Freezing one spin at a time: a lower bound for a 15-site piece of the square lattice in the Hubbard model

The sites, with one orbital each, lie on a square grid:

 1   2   3   4   5   6   7
 8   9      10      11  12
    13  14  15

The 17 nearest-neighbour bonds are 1–2–…–7, 8–9, 11–12, 13–14–15, 1–8, 2–9, 4–10, 6–11, 7–12, 9–13 and 10–15. The Hamiltonian is H = −Σ tᵢⱼhᵢⱼ + U Σ nᵢ↑nᵢ↓, where hᵢⱼ = Σσ (c†ᵢσ cⱼσ + h.c.) hops along a bond. The hopping tᵢⱼ is −0.2 on the diagonals 1–9, 2–8, 3–9, 3–10, 5–10, 5–11, 6–12, 7–11, 8–13, 9–14 and 10–14, and 1 on the other bonds, with U = 3.

We bound E₀, the lowest energy of this finite lattice model with eight electrons, from below using only 15×15 matrices.

Bounds are rounded outwards (lower ones down, upper ones up), unless marked “about”. Gaps and percentages come from the printed numbers.

The one-electron levels are −2.104, −1.949, −1.674, −1.534, −0.929, −0.802, −0.479, −0.200, −0.010, 0.493, 0.634, 1.540, 1.913, 2.426 and 2.676, so eight free electrons close a shell below a gap of 0.605. Minimizing the one-body part and the interaction separately gives about −14.52. From above, the best determinant found, which breaks spin symmetry with |n↑ − n↓| up to 0.35, gives −11.270 and a matrix-product state of bond dimension 200 gives E₀ ≤ −12.327, a correlation energy of 1.057.

Every multiplet has a state with four electrons of each spin. Write H = H↑ + H↓, where H↑ has the up spins' one-body terms and half of the interaction. The down electrons don't move in H↑ (a Falicov–Kimball model), so its minimum is found by freezing them on four sites, raising those by 1.5, and filling the lowest four levels. H↓ has the same minimum. There are 1,365 patterns, and all were bounded in interval arithmetic in 0.06 s. These are the lowest eight and the highest two. A bond is cut if just one of its ends holds a frozen electron.

frozen on | equivalent patterns | nearest-neighbour bonds cut | moving electrons there | energy ≥
{1, 8, 11, 12} | 1 | 4 | 0.18 | −6.6491
{1, 7, 8, 12} | 1 | 4 | 0.20 | −6.6164
{1, 5, 8, 12} | 1 | 6 | 0.23 | −6.6152
{1, 5, 8, 11} | 1 | 6 | 0.23 | −6.6021
{1, 5, 7, 8} | 1 | 6 | 0.24 | −6.5851
{1, 8, 10, 12} | 1 | 6 | 0.24 | −6.5704
{5, 8, 11, 12} | 1 | 6 | 0.26 | −6.5669
{1, 8, 10, 11} | 1 | 6 | 0.24 | −6.5668
{4, 6, 13, 15} | 1 | 10 | 0.68 | −5.7846
{2, 4, 13, 15} | 1 | 10 | 0.68 | −5.7801

With {1, 8, 11, 12} frozen, the filled levels are −2.003, −1.726, −1.519 and −1.401, and the next is −0.605. Before rounding, the filled levels add up to the table's first energy, so E₀ ≥ 2×(−6.6491) = −13.2982. That closes 56% of the distance from −14.52 to the upper bound and leaves 92% of the correlation energy.

Nothing yet makes the frozen and the moving electrons share one density, as the two spins do at Sᶻ = 0 in any multiplet. Adding Σ wᵢ(nᵢ↑ − nᵢ↓) to H↑ and subtracting it from H↓ leaves H unchanged, and keeps the halves mirror images. A moving electron now pays wᵢ and a frozen one −wᵢ. The table gives densities per spin and site for the pattern above, each rounded on its own, and tuned values of w, with w₁ = 0.

site | frozen | moving | trial state | w
1 | 1 | 0.05 | 0.23 | 0
2 | 0 | 0.40 | 0.28 | 0.09
3 | 0 | 0.29 | 0.26 | 0
4 | 0 | 0.43 | 0.35 | 0.2
5 | 0 | 0.24 | 0.24 | −0.02
6 | 0 | 0.45 | 0.29 | 0.1
7 | 0 | 0.28 | 0.24 | 0.01
8 | 1 | 0.04 | 0.23 | −0.05
9 | 0 | 0.38 | 0.29 | 0.07
10 | 0 | 0.30 | 0.24 | −0.04
11 | 1 | 0.05 | 0.24 | −0.01
12 | 1 | 0.04 | 0.25 | 0.01
13 | 0 | 0.34 | 0.28 | 0.06
14 | 0 | 0.35 | 0.30 | 0.02
15 | 0 | 0.36 | 0.30 | 0.09

lowest patterns now | bonds cut | filled levels' sum ≥ | Σw over the pattern | energy ≥
{1, 8, 11, 12} | 4 | −6.4174 | −0.05 | −6.3674
{7, 9, 13, 14} | 5 | −6.2043 | 0.16 | −6.3643
{4, 7, 10, 15} | 5 | −6.1040 | 0.26 | −6.3640
{10, 11, 12, 15} | 4 | −6.3135 | 0.05 | −6.3635
{3, 4, 5, 6} | 4 | −6.0829 | 0.28 | −6.3629
{4, 9, 13, 14} | 6 | −6.0127 | 0.35 | −6.3627

So E₀ ≥ 2×(−6.3674) = −12.7348, and the gap shrinks by 58%, to 39% of the correlation energy. For other U and electron numbers N the same steps give:

U | N | a lowest pattern at w = 0 | bonds cut | E₀ ≥ | with tuned w | E₀ ≤ (determinant)
−4 | 8 | {4, 6, 9, 14} | 11 | −23.398 | −22.901 | −21.047
0.5 | 8 | {1, 5, 8, 12} | 6 | −14.177 | −14.031 | −13.960
2 | 8 | {1, 8, 11, 12} | 4 | −13.527 | −13.061 | −12.296
4 | 8 | {1, 8, 11, 12} | 4 | −13.150 | −12.548 | −10.547
8 | 8 | {1, 8, 11, 12} | 4 | −12.869 | −12.275 | −9.771
16 | 8 | {1, 8, 11, 12} | 4 | −12.700 | −12.164 | −9.671
3 | 2 | {14} | 2 | −4.196 | −4.117 | −4.055
3 | 4 | {14, 15} | 2 | −8.076 | −7.751 | −7.290
3 | 6 | {13, 14, 15} | 2 | −11.204 | −10.804 | −9.813
3 | 10 | {1, 3, 7, 8, 12} | 6 | −14.058 | −13.559 | −11.647
3 | 12 | {1, 7, 8, 11, 13, 15} | 10 | −13.867 | −13.370 | −11.115
3 | 14 | {2, 5, 7, 8, 11, 13, 15} | 15 | −12.993 | −12.639 | −10.184